A strict-correlation bound on the ground state of three electrons hopping on 8 sites of a square lattice

A finite lattice model has three spin-polarized electrons, at most one per site. The sites are A (3,0), B (3,1), C (2,2), D (3,2), E (0,3), F (1,3), G (2,3), H (3,3):

        A
        B
      C D
  E F G H

The softened Coulomb pair energy 180/(r + 2) is rounded to w = 60, 53, 45, 42, 37, 36, 35, 32, 29 at squared distances r² = 1, 2, 4, 5, 8, 9, 10, 13, 18. A neutralizing background, −(3/8)Σ_j w_ij, gives the rounded site energies v = A −105, B −123, C −136, D −133, E −105, F −123, G −133, H −126. With n_i counting the particles on site i, the Hamiltonian is Ĥ = T + Σ v_i n_i + W, where W is the total repulsion and T hops with amplitude −t = −20 along the bonds AB, BD, CD, CG, DH, EF, FG, GH. E₀ is its lowest eigenvalue.

Bounds are rounded outwards (lower ones down, upper ones up). Gaps come from the printed numbers.

The pair energies are
   B  C  D  E  F  G  H
A 60 42 45 29 32 35 36
B    53 60 32 37 42 45
C       60 42 53 60 53
D          35 42 53 60
E             60 45 36
F                60 45
G                   60

Upper bounds. Without hopping, the best configuration (list of occupied sites) is BFH, with repulsion 37 + 45 + 45 = 127 and site energy −372, so E₀ ≤ −245. A trial vector from diagonalizing 56 states gives E₀ ≤ −329.051, with ⟨n⟩ = A 0.35, B 0.53, C 0.24, D 0.35, E 0.35, F 0.53, G 0.35, H 0.27 (rounding makes them total 2.97). Gaps are relative to the 84.051 that hopping gains.

Lower bounds. For any potential u, Ĥ = (T + Σ (v_i + u_i) n_i) + (W − Σ u_i n_i). The first part describes free fermions, and is at least the sum of its lowest filled levels, which are rounded down here. The second is classical, and is at least its minimum over the 56 configurations.
1. Take u = 0. The filled levels sum to −176.724 − 152.248 − 135.950 = −464.922. The classical minimum is 101, at AEH. So E₀ ≥ −363.922 (gap 41%).
2. Take u = −v, which leaves bare hopping. The filled levels sum to −45.765 − 28.285 − 17.481 = −91.531. The classical minimum is 127 − 372 = −245, at BFH. So E₀ ≥ −336.531 (gap 8.9%).
3. Take the mean field of the trial occupations, Σ_{j≠i} w_ij ⟨n_j⟩, rounded and shifted: u = (0, 5, 35, 24, 0, 5, 24, 21). The filled levels sum to −154.359 − 141.362 − 127.424 = −423.145. The classical minimum is 131 − 56 = 75, at ACH (tied with CEH). So E₀ ≥ −348.145 (gap 23%).
4. Maximize over u, which is Kohn–Sham theory with the strictly correlated functional, and round: u = (0, 16, 34, 29, 0, 16, 29, 21). The filled levels sum to −150.080 − 134.066 − 122.974 = −407.120. The classical minimum is 137 − 63 = 74, at ACG (tied with ADF, BEG, BFH and CDE). So E₀ ≥ −333.120 (gap 4.8%).

Before u is rounded, mixtures of the free ground states and of the classical minima share one density, A 0.36, B 0.52, C 0.23, D 0.36, E 0.36, F 0.52, G 0.36, H 0.27 (uncertified; rounding makes them total 2.98). The determinant of the filled levels is itself a trial state, with energy at most −328.7. The gap of 4.069 has two sources: the trial vector lies 0.274 above step 4's sum of levels and 3.795 above its classical minimum. Eight of the vector's likeliest configurations are
configuration | repulsion W | Σu | W − Σu above its minimum | probability
BFH | 37 + 45 + 45 = 127 | 53 | 0 | 0.083
BCF | 53 + 37 + 53 = 143 | 66 | 3 | 0.067
BDF | 60 + 37 + 42 = 139 | 61 | 4 | 0.064
BFG | 37 + 42 + 60 = 139 | 61 | 4 | 0.064
ADF | 45 + 32 + 42 = 119 | 45 | 0 | 0.061
BEG | 32 + 42 + 45 = 119 | 45 | 0 | 0.061
AFH | 32 + 36 + 45 = 113 | 37 | 2 | 0.050
BEH | 32 + 45 + 36 = 113 | 37 | 2 | 0.050

Changing the hopping, with u optimized anew and each gap relative to that hopping's gain:
t | E₀ ≥, with u = 0 | E₀ ≥, best u | E₀ ≤ | gap
1 | −301.5 | −247.37 | −246.09 | 117%
3 | −304.8 | −255.77 | −252.86 | 37%
10 | −325.6 | −287.44 | −283.64 | 9.8%
20 | −364.0 | −333.120 | −329.051 | 4.8%
30 | −407.6 | −378.86 | −374.67 | 3.2%
100 | −725.0 | −699.17 | −694.81 | 0.97%